Is there a gap in a chain of 4 species with biased exchange?

Each site of an infinite chain has the states |0⟩, |1⟩, |2⟩, |3⟩, and H = Σhᵢ, where hᵢ acts on 2 consecutive sites as 3P₁ + 3P₂ + P₃ + 3P₄ + P₅ + 3P₆, with orthogonal projectors on
P₁: |01⟩ − 4|10⟩
P₂: |02⟩ − 2|20⟩
P₃: |03⟩ − 4|30⟩
P₄: |12⟩ − 3|21⟩
P₅: |13⟩ − 4|31⟩
P₆: 2|23⟩ − 3|32⟩
Bound Δ, the infimum of the positive spectrum over all finite defects and domain walls between zero-energy states.

All bounds are rounded outwards (lower ones down, upper ones up). The factor after “at least” comes from the printed bounds, and is rounded down.

The moves conserve the counts N(1), N(2) and N(3). Up to period 3, the repeating patterns on which no term acts are 0, 1, 2 and 3.

Upper bounds. H maps a finite defect in such patterns only to other shapes and positions of it, and any positive level among these is at least Δ (z is the Bloch phase per step, tried at ±1). A search of hundreds of defects for low levels gave these examples:
- …000 2 000… only hops, in steps of 1. On it 5H = 15 − 6z − 6z⁻¹. At z = 1 this is 3/5.
- …000 3 000… only hops, in steps of 1. On it 17H = 17 − 4z − 4z⁻¹. At z = 1 this is 9/17.
- …222 3 222… only hops, in steps of 1. On it 13H = 39 − 18z − 18z⁻¹. At z = 1 this is 3/13.

On 3 sites, h₁+h₂ splits the strings on which it acts into connected classes. Those with the lowest nonzero levels are:
003 030 300 (and 3 more with this spectrum): [[1,−4,0], [−4,17,−4], [0,−4,16]]/17, eigenvalues 0, 13/17, 21/17
013 031 103 130 301 310: [[4,−4,−12,0,0,0], [−4,17,0,0,−4,0], [−12,0,49,−4,0,0], [0,0,−4,17,0,−4], [0,−4,0,0,19,−12], [0,0,0,−4,−12,64]]/17, characteristic polynomial x(17x − 13)(17x − 21)(289x³ − 2312x² + 5475x − 3372), eigenvalues 0, 13/17, 0.955, 21/17, 3.08, …
023 032 203 230 302 320: [[1683,−1530,−1326,0,0,0], [−1530,2360,0,0,−260,0], [−1326,0,2717,−260,0,0], [0,0,−260,2060,0,−1530], [0,−260,0,0,1703,−1326], [0,0,0,−1530,−1326,4947]]/1105, eigenvalues 0, 0.801, 1.62, 2.39, 3.78, …
123 132 213 231 312 321: [[2703,−3060,−1989,0,0,0], [−3060,4720,0,0,−520,0], [−1989,0,6097,−520,0,0], [0,0,−520,4120,0,−3060], [0,−520,0,0,2743,−1989], [0,0,0,−3060,−1989,10557]]/2210, eigenvalues 0, 0.854, 1.49, 2.58, 3.58, …
223 232 322 (and 1 more with this spectrum): [[12,−18,0], [−18,39,−18], [0,−18,27]]/13, eigenvalues 0, 21/13, 57/13

Lower bounds. Let εₘ be the least nonzero level of m consecutive terms with open ends. Terms more than 1 apart commute, so their products are ≥ 0, and ‖h‖ ≤ 3. Squaring the block and adding its translates, as Knabe did, then gives Δ ≥ (mεₘ − 3)/(m − 1), which no length below makes positive. Gosset and Mozgunov's weights j(m + 1 − j) on the terms give (35/32)(ε₅ − 3/7) at m = 5. A semidefinite program also finds a γ for which H² − γH splits into positive m-term pieces and positive distant products, so Δ ≥ γ.
m | largest matrix | εₘ ≥ | in the class of | Gosset–Mozgunov | unknowns in the program | γ | seconds
2 | 6 | 13/17 | 003 | none | 6 | 0.230769 | 0.04
3 | 24 | 0.6672 | 0003 | none | – | not run | 0.02
4 | 60 | 0.6192 | 00003 | 4/175 | – | not run | 0.06
5 | 180 | 0.5910 | 000233 | 0.177 | – | not run | 0.2

A short certificate, checked exactly, is M = {h₁,h₂} + ΣᵢΣ_P aᵢ(P) g(P) Pᵢ ≥ 0, where h = Σg(P) P:
projector | g | a₁, a₂ | g − Σa
P₁, P₂, P₄ | 3 | 3/2, 33/26 | 3/13
P₃, P₅ | 1 | 1/2, 7/26 | 3/13
P₆ | 3 | 18/13, 18/13 | 3/13
The anticommutators have total weight 1 at distance 1, as in H², and farther terms commute and have products ≥ 0. So the translates of M add up to at most H² − (3/13)H, and Δ ≥ 3/13. On each class of connected states on which a term acts, M is
001 010 100 (and 1 more with this spectrum): eigenvalues 0, 1.54, 7.77
002 020 200 (and 1 more with this spectrum): [[495,−1458,936], [−1458,4437,−3042], [936,−3042,2340]]/650, eigenvalues 0, 0.323, 10.9
003 030 300 (and 3 more with this spectrum): [[119,−580,416], [−580,2957,−2548], [416,−2548,3536]]/7514, eigenvalues 0, 0.0954, 0.785
012 021 102 120 201 210: eigenvalues 0, 0.223 (×2), 11.2 (×2), 342/13
013 031 103 130 301 310: [[2264,−892,−8580,1248,416,0], [−892,2957,1248,0,−2860,1248], [−8580,1248,34439,−5572,0,416], [1248,0,−5572,2957,1248,−7540], [416,−2860,0,1248,7715,−16716], [0,1248,416,−7540,−16716,70400]]/7514, eigenvalues 0, 0.0954, 0.154, 0.785, 4.99, …
023 032 203 230 302 320: eigenvalues 0, 0.0895, 0.599, 2.35, 8.47, …
112 121 211 (and 1 more with this spectrum): [[495,−1836,1053], [−1836,7146,−4914], [1053,−4914,5265]]/1300, eigenvalues 0, 1.00, 8.92
123 132 213 231 312 321: eigenvalues 0, 0.141, 0.524, 2.86, 7.28, …
223 232 322 (and 1 more with this spectrum): [[216,−540,324], [−540,1350,−810], [324,−810,486]]/169, eigenvalues 0 (×2), 12.1

The certificate meets the last defect's level, so Δ = 3/13 exactly. The level ε₅ exceeds Δ by a factor of at least 2.5.